Heat-bath dynamics of the 3-state Potts chain

Each site of an infinite chain has one of the colours a, b, c. A configuration's weight has a factor 2 for each pair of equal neighbours and 1/2 for each a. At rate 1 each site is redrawn given all the others. Bound the generator's gap Δ in equilibrium.

All bounds are rounded outwards (lower ones down, upper ones up). The percentage width comes from the printed bounds, as does the percentage after “at least”, which is rounded down.

Minus the generator is H = Σhᵢ, with projectors hᵢ = 1 − (conditional average over site i). In each context, with a dot for that site, the odds of a:b:c are
2:1:1 in a·a
1:2:1 in a·b b·a
1:1:2 in a·c c·a
1:8:2 in b·b
1:4:4 in b·c c·b
1:2:8 in c·c

Path coupling gives Δ ≥ κ if a one-site difference between two copies always heals faster, by κ, than it spreads. The difference heals at rate 1, and spreads at the total variation by which it shifts a neighbour's law. When the site beyond is a, b, c, that is:
difference | either side | worst total
a/b | 1/4, 5/22, 7/36 | 1/2
a/c | 1/4, 7/36, 5/22 | 1/2
b/c | 1/4, 28/99, 28/99 | 56/99
So κ = 1 − 56/99 = 43/99.

H² is H plus anticommutators, and only nearby ones can be negative. They obey {hᵢ,hⱼ} ≥ −c(hᵢ + hⱼ), with c the largest canonical correlation below 1 between the two sites, given the rest. The leading cases, one for each nonzero value:
context | joint weights | c²
a··a | [[2,1,1], [1,2,1], [1,1,2]] | 1/16
a··b | [[2,4,2], [1,8,2], [1,4,4]] | 1584x² − 167x + 4 = 0, x = 0.0686
b··b | [[1,2,1], [2,16,4], [1,4,4]] | 156816x² − 15217x + 256 = 0, x = 0.0754
b··c | [[1,1,2], [2,8,8], [1,2,8]] | 156816x² − 15073x + 256 = 0, x = 0.0741
So c ≤ 0.275: H² ≥ (1 − 2c)H gives Δ ≥ 0.45.

The transfer matrix on a, b, c is [[2,2,2], [1,4,2], [1,2,4]]/2. From (x − 1)(x² − 4x + 2) = 0 its top eigenvalue is 2 + √2, with left vector (1, 2.414, 2.414) and right (1, 1.207, 1.207). Unrounded, these give P(aa) = 0.0429, P(ab) = 0.0518, P(ac) = 0.0518, P(ba) = 0.0518, P(bb) = 0.250, P(bc) = 0.125, P(ca) = 0.0518, P(cb) = 0.125, P(cc) = 0.250, which add up to 1 before rounding.

Upper bounds. A test function Σₓe^(ikx)uₓ gives Δ ≤ f/S, its Dirichlet form over its variance, per site. Below, [w] is 1 where the string w occurs and 0 elsewhere. For u = [b] − [c] at k = 0, f sums probability × rate × |change|² over one direction of each move that contributes: a(b→a)a 0.006282 × 1/2 × 1; a(b→a)b 0.03033 × 1/4 × 1; a(b→a)c 0.01517 × 1/4 × 1; a(c→a)a 0.006282 × 1/2 × 1; a(c→a)b 0.01517 × 1/4 × 1; a(c→a)c 0.03033 × 1/4 × 1; a(c→b)a 0.006282 × 1/4 × 4; a(c→b)b 0.01517 × 1/2 × 4; a(c→b)c 0.03033 × 1/4 × 4; b(b→a)a 0.03033 × 1/4 × 1; b(b→a)b 0.1464 × 1/11 × 1; b(b→a)c 0.07322 × 1/9 × 1; b(c→a)a 0.01517 × 1/4 × 1; b(c→a)b 0.03661 × 1/11 × 1; b(c→a)c 0.07322 × 1/9 × 1; b(c→b)a 0.01517 × 1/2 × 4; b(c→b)b 0.03661 × 8/11 × 4; b(c→b)c 0.07322 × 4/9 × 4; c(b→a)a 0.01517 × 1/4 × 1; c(b→a)b 0.07322 × 1/9 × 1; c(b→a)c 0.03661 × 1/11 × 1; c(c→a)a 0.03033 × 1/4 × 1; c(c→a)b 0.07322 × 1/9 × 1; c(c→a)c 0.1464 × 1/11 × 1; c(c→b)a 0.03033 × 1/4 × 4; c(c→b)b 0.07322 × 4/9 × 4; c(c→b)c 0.1464 × 2/11 × 4. S is the Fourier sum of the covariances at all distances, and both come from unrounded values. The best few distinct bounds from each length of string, with k the best multiple of π/2 or π/3 for each u:
u | mean | covariance at distance 0, 1, … | k | S | f | Δ ≤
[a] | 0.146 | 0.125, 0.0214, 0.00368 | 0 | 0.1768 | 0.1176 | 0.666
[b] | 0.427 | 0.245, 0.0679, 0.0192 | 0 | 0.434 | 0.209 | 0.482
[a] − [b] | −0.280 | 0.495, 0.111, 0.0266 | 0 | 0.788 | 0.444 | 0.564
[b] − [c] | 0 | 0.854, 0.250, 0.0732 | 0 | 1.56 | 0.719 | 0.461
[aa] | 0.0429 | 0.0411, 0.0107, 0.00184 | 0 | 0.0669 | 0.0706 | 1.06
[bb] | 0.250 | 0.188, 0.0839, 0.0233 | 0 | 0.420 | 0.271 | 0.646
[bbb] | 0.146 | 0.125, 0.0643, 0.0288 | 0 | 0.3336 | 0.2732 | 0.819
[bbc] | 0.0732 | 0.0679, −0.00536, −0.00536 | π/3 | 0.07149 | 0.1023 | 1.44
Optimizing u on 2, 3, 4, 5 sites (6, 18, 54, 162 parameters, 0.1 s) gives Δ ≤ 0.46042, 0.46036, 0.46036, 0.46036 at k = 0.

Lower bounds. Let εₘ be the least nonzero level of m consecutive terms with the worst fixed boundary. Terms more than 1 apart commute, so their products are ≥ 0, and ‖h‖ ≤ 1. Squaring the block and adding its translates, as Knabe did, then gives Δ ≥ (mεₘ − 1)/(m − 1). A semidefinite program also finds a γ for which H² − γH splits into positive m-term pieces and positive distant products, so Δ ≥ γ.
m | largest matrix | εₘ ≥ | that boundary | Knabe | unknowns in the program | γ | seconds
2 | 9 | 0.7254 | b…b | 0.4508 | 27 | 0.4580 | 0.05
3 | 27 | 0.6149 | b…b | 0.422 | 324 | 0.45974 | 0.1
4 | 81 | 0.5611 | b…b | 0.4148 | – | not run | 0.03
5 | 243 | 0.5311 | b…b | 0.413 | – | not run | 0.2

So 0.45974 ≤ Δ ≤ 0.46036, a width of 0.13% of the upper bound. The level ε₅ exceeds Δ by at least 15%.